Stark shift of 4-vinylthiazole at 30 kV/cm

Treat 4-vinylthiazole (SMILES C=Cc1cscn1), with the dihedral N–C–C–C near 0°, as a rigid rotor with principal axes a, b and c, ignoring nuclear spin and any torsion or inversion (whose tunnelling can average away a component of a real dipole). Its calculated dipole (B3LYP/def2-SVPD) is 0.83 D along the a axis and 1.06 D along the b axis. With no angular momentum about the field, a state is a function of the field's direction n = (x, y, z) in the frame (a, b, c). In GHz, with its rounded rotational constants, a coupling of 0.5034 per D·kV/cm and L = −i n×∇ on the unit sphere,

H = 6.95 L_x² + 1.51 L_y² + 1.24 L_z² − 12.5x − 16y.

Bound its lowest eigenvalue E, and how well 30 kV/cm orients the dipole. All claims are about this model, not about experiment.

Bounds, including derived ones and any figure marked "at least", are rounded outwards (lower ones down, upper ones up), and the field term's minimum is rounded down. Gaps and percentages come from the printed bounds.

The field term alone gives E ≥ −20.3040. To use the kinetic energy, take Barta's bound E ≥ min Hψ/ψ with ψ = exp(k·n). The linear part of this local energy is (2.75k_x − 12.5)x + (8.19k_y − 16)y, when k_z = 0, and the rest is −6.95(n×k)_x² − 1.51(n×k)_y² − 1.24(n×k)_z². Cancelling the linear part, with k ≈ (4.55, 1.95, 0), proves E ≥ −57.8, worse than before. The better choice k = (1.2, 0.9, 0) has

Hψ/ψ ≈ −9.2x − 8.629y − 1.004x² + 2.678xy − 1.786y² − 7.804z².

Add 7.81(x² + y² + z² − 1), which is zero, and complete the squares:

6.806(x + 0.1968y − 0.6759)² + 5.761(y − 0.5918)² + 0.0061z² − 12.937.

Done in exact fractions, this gives E ≥ −12.94.

From above, k = (1.6, 1.2, 0) has |⟨n⟩| = coth 2|k| − 1/(2|k|) = 0.750671, with |k| = 2.00000, and energy (0.750671/2.00000)(1.375·1.6² + 4.095·1.2² − 12.5·1.6 − 16·1.2). Hence E ≤ −11.17.

For a convergent ladder, keep the spherical harmonics up to J, and within the rest replace the field term by its minimum, about −20.3040. That lowers H and leaves only shell J + 1 coupled; higher shells lie above 1.24(J + 2)(J + 3) − 20.3040. At J = 0 the coupled levels solve E = −12.5²/[3(−17.55 − E)] − 16²/[3(−12.11 − E)], the rest of shell 1 lies at −11.84, and the bound is the least of all these.

J | lower | Ritz (upper) | gap/|E| | time
0 | −22 | 0 | 195% | 4 ms
1 | −16.3 | −9.2 | 63% | 5 ms
2 | −11.69 | −11.05 | 5.7% | 6 ms
3 | −11.307 | −11.277 | 0.27% | 6 ms
4 | −11.29322 | −11.29231 | 0.0081% | 7 ms
5 | −11.292901 | −11.292881 | 0.00018% | 10 ms
6 | −11.292896 | −11.292895 | 8.9×10⁻⁶% | 10 ms

So the exponentials miss E by 15% from below and 1.1% from above, and the ladder passes them at J = 2 and J = 3. Second-order perturbation theory, −(12.5²/2.75 + 16²/8.19)/3 = −29.4, is too low by at least 18. Harmonic libration about the field, with quanta 7.096 and 14.09, gives half their sum less 20.3040, or −9.71, too high by at least 1.5. Taken alone, the dipole along a gives [−7.3506, −7.3505] and the dipole along b gives [−6.9206, −6.9205]; their sum is too low by at least 2.9.

E is concave in the field, and its slope against the relative field is −√(12.5² + 16²)⟨cos⟩, for the angle between dipole and field. At 29.7 and 30.3 kV/cm it is at least −11.14398 and −11.44209, against at most −11.29289 midway. So (−11.14398 + 11.29289)/0.01 ≤ √(12.5² + 16²)⟨cos⟩ ≤ (−11.29289 + 11.44209)/0.01, and for 4-vinylthiazole ⟨cos⟩ lies in [0.7334, 0.7349]. The last Ritz state has ⟨n⟩ = (0.594, 0.467, 0), uncertified, for a dipole along (0.616, 0.788, 0). The next eigenvalue of this H, 2.75 above E without a field, lies in [−3.663416, −3.663406] by the last row's matrices, which is 7.62947 to 7.62949 above it.

Gaps and ratios use the printed bounds unless stated. Intermediate decimals and uncertified values are each rounded from full precision. The comparisons with E use the table's best bounds, which are tighter than the worked exponentials'.